Local energies for Rydberg atoms with blockade on a graph of six sites and seven bonds

The bonds ⟨ij⟩ are 1–2, 1–3, 2–3, 3–4, 3–5, 4–6, 5–6. Each atom is 0 or 1 (excited, at energy δ), and bonded atoms are never both excited. Each allowed flip has amplitude −g. Enclose the lowest eigenvalue E₀ for
  (a) g = 3; δ = −1
  (b) g = 2 on sites 1, 2 and 1 elsewhere; δ = 0 on site 3, −1 on site 6 and 1 elsewhere
  (c) g = 2; δ = −1

Bounds are rounded outwards (lower ones down, upper ones up). Percentages come from the rounded numbers as printed.

(a) No off-diagonal element is positive, so by Perron–Frobenius some ground state is nonnegative and has every symmetry. Up to the site permutations (1 2) and (4 5), the amplitudes (with their weights) are ψ₁ on 000000 (1), ψ₂ on 100000 (2), ψ₃ on 001000 (1), ψ₄ on 000100 (2), ψ₅ on 000001 (1), ψ₆ on 100100 (4), ψ₇ on 100001 (2), ψ₈ on 001001 (1), ψ₉ on 000110 (1), ψ₁₀ on 100110 (2). The weight w counts the configurations that share an amplitude. H is symmetric for the squared norm Σ wψ², and ⟨H⟩ = Σ wψ(Hψ)/Σ wψ². On the amplitudes, H acts as
  (Hψ)₁ = −6ψ₂ − 3ψ₃ − 6ψ₄ − 3ψ₅
  (Hψ)₂ = −3ψ₁ − ψ₂ − 6ψ₆ − 3ψ₇
  (Hψ)₃ = −3ψ₁ − ψ₃ − 3ψ₈
  (Hψ)₄ = −3ψ₁ − ψ₄ − 6ψ₆ − 3ψ₉
  (Hψ)₅ = −3ψ₁ − ψ₅ − 6ψ₇ − 3ψ₈
  (Hψ)₆ = −3ψ₂ − 3ψ₄ − 2ψ₆ − 3ψ₁₀
  (Hψ)₇ = −3ψ₂ − 3ψ₅ − 2ψ₇
  (Hψ)₈ = −3ψ₃ − 3ψ₅ − 2ψ₈
  (Hψ)₉ = −6ψ₄ − 2ψ₉ − 6ψ₁₀
  (Hψ)₁₀ = −6ψ₆ − 3ψ₉ − 3ψ₁₀
The row sums are −18, −13, −7, −13, −13, −11, −8, −8, −14, −12, so E₀ ≥ −18 (Gershgorin).

For any positive ψ, the lowest level is a weighted average of the entry-by-entry ratios Hψ/ψ, as the overlap of ψ with that nonnegative ground state shows. So the least ratio is a lower bound (Barta), while ⟨H⟩ is an upper bound. ψ = (5, 4, 2, 4, 3, 3, 2, 2, 4, 3) gives Hψ = (−63, −43, −23, −49, −36, −39, −25, −19, −50, −39), with ratios −12.6, −10.75, −11.5, −12.25, −12, −13, −12.5, −9.5, −12.5, −13. The least gives E₀ ≥ −13, and ⟨H⟩ = (−315 − 344 − 46 − 392 − 108 − 468 − 100 − 38 − 200 − 234)/(25 + 32 + 4 + 32 + 9 + 36 + 8 + 4 + 16 + 18) = −2245/184 ≤ −12.2010.

ψ = (19, 14, 7, 17, 10, 13, 7, 5, 18, 14) gives Hψ = (−237, −170, −79, −206, −124, −161, −86, −61, −222, −174), with ratios of about −12.47, −12.14, −11.29, −12.12, −12.4, −12.38, −12.29, −12.2, −12.33, −12.43. The least gives E₀ ≥ −237/19 ≥ −12.4737, and ⟨H⟩ = (−4503 − 4760 − 553 − 7004 − 1240 − 8372 − 1204 − 305 − 3996 − 4872)/(361 + 392 + 49 + 578 + 100 + 676 + 98 + 25 + 324 + 392) ≤ −12.2901.

Hence −12.4737 ≤ E₀ ≤ −12.2901, a gap of 2.0% of the trial energy's depth below the best unsymmetrized configuration (at −3). Numerically (uncertified) E₀ ≈ −12.2930, so the lower bound has 98% of the slack.

(b) Now
  (Hψ)₁ = −4ψ₂ − ψ₃ − 2ψ₄ − ψ₅
  (Hψ)₂ = −2ψ₁ + ψ₂ − 2ψ₆ − ψ₇
  (Hψ)₃ = −ψ₁ − ψ₈
  (Hψ)₄ = −ψ₁ + ψ₄ − 4ψ₆ − ψ₉
  (Hψ)₅ = −ψ₁ − ψ₅ − 4ψ₇ − ψ₈
  (Hψ)₆ = −ψ₂ − 2ψ₄ + 2ψ₆ − ψ₁₀
  (Hψ)₇ = −ψ₂ − 2ψ₅
  (Hψ)₈ = −ψ₃ − ψ₅ − ψ₈
  (Hψ)₉ = −2ψ₄ + 2ψ₉ − 4ψ₁₀
  (Hψ)₁₀ = −2ψ₆ − 2ψ₉ + 3ψ₁₀
The row sums are −8, −4, −2, −5, −7, −2, −3, −3, −4, −1, so E₀ ≥ −8.

ψ = (4, 2, 2, 2, 4, 1, 2, 2, 2, 1) gives Hψ = (−18, −10, −6, −8, −18, −5, −10, −8, −4, −3), with ratios −4.5, −5, −3, −4, −4.5, −5, −5, −4, −2, −3. The least gives E₀ ≥ −5, and ⟨H⟩ = (−72 − 40 − 12 − 32 − 72 − 20 − 40 − 16 − 8 − 6)/(16 + 8 + 4 + 8 + 16 + 4 + 8 + 4 + 4 + 2) = −159/37 ≤ −4.2972.

ψ = (16, 9, 5, 7, 18, 4, 10, 7, 4, 3) gives Hψ = (−73, −41, −23, −29, −81, −18, −45, −30, −18, −7), with ratios of about −4.56, −4.56, −4.6, −4.14, −4.5, −4.5, −4.5, −4.29, −4.5, −2.33. The least gives E₀ ≥ −23/5 = −4.6, and ⟨H⟩ = (−1168 − 738 − 115 − 406 − 1458 − 288 − 900 − 210 − 72 − 42)/(256 + 162 + 25 + 98 + 324 + 64 + 200 + 49 + 16 + 18) = −1799/404 ≤ −4.4529.

Hence −4.6 ≤ E₀ ≤ −4.4529, a gap of 4.3% of the trial energy's depth below the best unsymmetrized configuration (at −1). Numerically E₀ ≈ −4.4703, so the lower bound has 88% of the slack.

(c) Now
  (Hψ)₁ = −4ψ₂ − 2ψ₃ − 4ψ₄ − 2ψ₅
  (Hψ)₂ = −2ψ₁ − ψ₂ − 4ψ₆ − 2ψ₇
  (Hψ)₃ = −2ψ₁ − ψ₃ − 2ψ₈
  (Hψ)₄ = −2ψ₁ − ψ₄ − 4ψ₆ − 2ψ₉
  (Hψ)₅ = −2ψ₁ − ψ₅ − 4ψ₇ − 2ψ₈
  (Hψ)₆ = −2ψ₂ − 2ψ₄ − 2ψ₆ − 2ψ₁₀
  (Hψ)₇ = −2ψ₂ − 2ψ₅ − 2ψ₇
  (Hψ)₈ = −2ψ₃ − 2ψ₅ − 2ψ₈
  (Hψ)₉ = −4ψ₄ − 2ψ₉ − 4ψ₁₀
  (Hψ)₁₀ = −4ψ₆ − 2ψ₉ − 3ψ₁₀
The row sums are −12, −9, −5, −9, −9, −8, −6, −6, −10, −9, so E₀ ≥ −12.

ψ = (6, 4, 2, 5, 3, 4, 2, 2, 6, 5) gives Hψ = (−46, −36, −18, −45, −27, −36, −18, −14, −52, −43), with ratios of about −7.67, −9, −9, −9, −9, −9, −9, −7, −8.67, −8.6. The least gives E₀ ≥ −9, and ⟨H⟩ = (−276 − 288 − 36 − 450 − 81 − 576 − 72 − 28 − 312 − 430)/(36 + 32 + 4 + 50 + 9 + 64 + 8 + 4 + 36 + 50) = −2549/293 ≤ −8.6996.

ψ = (13, 10, 5, 12, 7, 10, 5, 4, 14, 12) gives Hψ = (−112, −86, −39, −106, −61, −88, −44, −32, −124, −104), with ratios of about −8.62, −8.6, −7.8, −8.83, −8.71, −8.8, −8.8, −8, −8.86, −8.67. The least gives E₀ ≥ −62/7 ≥ −8.8572, and ⟨H⟩ = (−1456 − 1720 − 195 − 2544 − 427 − 3520 − 440 − 128 − 1736 − 2496)/(169 + 200 + 25 + 288 + 49 + 400 + 50 + 16 + 196 + 288) ≤ −8.7221.

Hence −8.8572 ≤ E₀ ≤ −8.7221, a gap of 2.4% of the trial energy's depth below the best unsymmetrized configuration (at −3). Numerically E₀ ≈ −8.7281, so the lower bound has 96% of the slack.